Bosons with three-body repulsion on the edge-centred triangular lattice at filling 1/2

Each site of the infinite edge-centred triangular lattice (a B site divides each bond of a triangular lattice of A sites) holds any number of bosons, n = b†b. An A site (1/4 of all) has 6 neighbours, and a B site has 2 neighbours.
H = −Σ_⟨ij⟩ K_ij + Σ u_i, with K_ij = b_i†b_j + h.c. and u = −n(n − 1) + (10/3)n(n − 1)(n − 2).
Bound e, the lowest energy per site at mean density ⟨n⟩ = 1/2.

Bounds and percentage ranges are rounded outwards (lower ends down, upper ends up), and the tail's coefficients down. Gaps and other percentages come from the printed numbers.

Anderson's bound writes H as a sum of overlapping cluster Hamiltonians h, each at least its lowest level. A chemical potential handles the density: replacing u by v = u + 4n shifts e by 2. Each h conserves N = Σ n, so small N can be diagonalized (levels at or near the minimum are rounded down, to certified floors). For the tail of large N, h is bounded by a sum of one-site floors, since ±K_ij ≤ n_i + n_j.
A bond, from A to B, has h = −K₁₂ + (1/6)v₁ + ½v₂. On |0, 2⟩, |1, 1⟩, |2, 0⟩ it is [3, −√2, 0; −√2, 8/3, −√2; 0, −√2, 1]. For N = 0…3 the lowest levels are 0, 0.131, −0.0001, 0.703. For whole n the floor is (5/9)n³ − (11/6)n² + (17/18)n ≥ 0.6n − 2.2 on A and (5/3)n³ − 5.5n² + (29/6)n ≥ 0.6n − 0.2 on B, so h ≥ 0.6N − 2.4, which is at least 0 from N = 4 on. So e ≥ −2 + 3/2 × (−0.0001) ≥ −2.001.

For the star of bonds around an A site, let h be u + 3.27n at the centre, plus the mean of 3u + 9.81n − 6K over its 6 neighbours. For N = 0…6 the lowest levels are 0, −0.13, −0.647, −0.8367, −0.814, −0.614, −0.259, and none is below 0.247 from there to N = 14. For whole n the floor is (10/3)n³ − 11n² + 4.9366n ≥ 8n − 23.461 on the centre and (5/3)n³ − 5.5n² + 4.4683n ≥ 8n − 15.731 on each of 6 tips, so h ≥ 8N − 117.847, which is at least 2.153 from N = 15 on. The stars add up to H with u replaced by u + 3.27n, so e ≥ −1.635 + 1/4 × (−0.8367) ≥ −1.845.

Trial states bound e from above. The best Gutzwiller product of one-site states that was found has probabilities P(0), P(1), … ≈ 0.355, 0.410, 0.223, 0.012, <0.001, … with |⟨b⟩| = 0.90 on A, and 0.693, 0.245, 0.061, 0.001, <0.001, … with |⟨b⟩| = 0.60 on B. From its unrounded amplitudes, on-site energy −0.149 and hopping −1.615 give e ≤ −1.764. Products of clusters of 2 and 1 sites, holding 1/6 of the bonds, give −1.767. Those of 4 sites, holding 1/2 of the bonds, give −1.773.

In the table, a cluster's bonds first have equal weights within a class, each with its share of its ends. Then each u, n and bond gets its own weight. The chemical potential is optimized for every entry. Sectors up to the listed N (lower for a row's smaller clusters) are certified one by one, on symmetric states, which hold the lowest level by Perron–Frobenius. A double star is a bond and every bond that touches it. Gaps from the reweighted bounds to −1.773 are relative to T = 1.62, the size of the hopping energy in the cluster product.
clusters | sites | N ≤ | states in the largest sector | e ≥ (equal) | e ≥ (reweighted) | gap | seconds
bonds | 2 | 24 | 25 | −2.001 | −2.001 | 14% | 0.1
hexagons | 6 | 12 | 1103 | −1.843 | −1.843 | 4.3% | 0.4
stars | 7, 3 | 14 | 388 | −1.854 | −1.845 | 4.4% | 0.8
double stars | 8 | 19 | 19520 | −1.834 | −1.831 | 3.6% | 11

Once averaged over the lattice's symmetries, a state has the same ⟨n⟩, ⟨u⟩ and ⟨K⟩ throughout each class, and reweighting exploits that. The optimum of the equally weighted double stars has these uncertified averages:
part | averages | its best share of the class's u or K
α: 1 B site of degree 2 | ⟨n⟩ = 0.38, ⟨u⟩ = −0.11 | 0.31
β: 1 A site of degree 6 | ⟨n⟩ = 0.97, ⟨u⟩ = −0.40 | 0.92
γ: 5 B sites of degree 1 | ⟨n⟩ = 0.32, ⟨u⟩ = −0.08 | 0.69
δ: 1 A site of degree 1 | ⟨n⟩ = 1.05, ⟨u⟩ = −0.50 | 0.08
1 bond α–β | ⟨K⟩ = 1.14 | 0.23
5 bonds β–γ | ⟨K⟩ = 1.08 | 0.68
1 bond α–δ | ⟨K⟩ = 1.22 | 0.09
After reweighting, ⟨u⟩ = −0.09 on B sites, ⟨u⟩ = −0.39 on A sites and ⟨K⟩ = 1.11 on bonds. Leaving the weights of n, of u or of the bonds unoptimized gives −1.832, −1.831 or −1.833. With all weights free, also making equivalent sites agree on every P(n) up to n = 4 gives −1.830. At the reweighted optimum (−1.831) the 8-site cluster has N = 4. Thus −1.830 ≤ e ≤ −1.773, and the Gutzwiller bound is too high by 0.55% to 4.1% of T.

With the hopping scaled by s, using reweighted hexagons:
s | e ≥ | Gutzwiller e ≤ | its largest |⟨b⟩|
1/4 | −0.665 | −0.619 | 0.81
1/2 | −1.027 | −0.975 | 0.87
3/4 | −1.430 | −1.364 | 0.89
5/4 | −2.262 | −2.170 | 0.91
3/2 | −2.683 | −2.581 | 0.92
2 | −3.530 | −3.410 | 0.93
As e is concave in s, the true hopping energy at s = 1 is at least (−3.53 + 1.773)/1 = −1.757 and at most (−1.773 + 1.027)/0.5 = −1.492.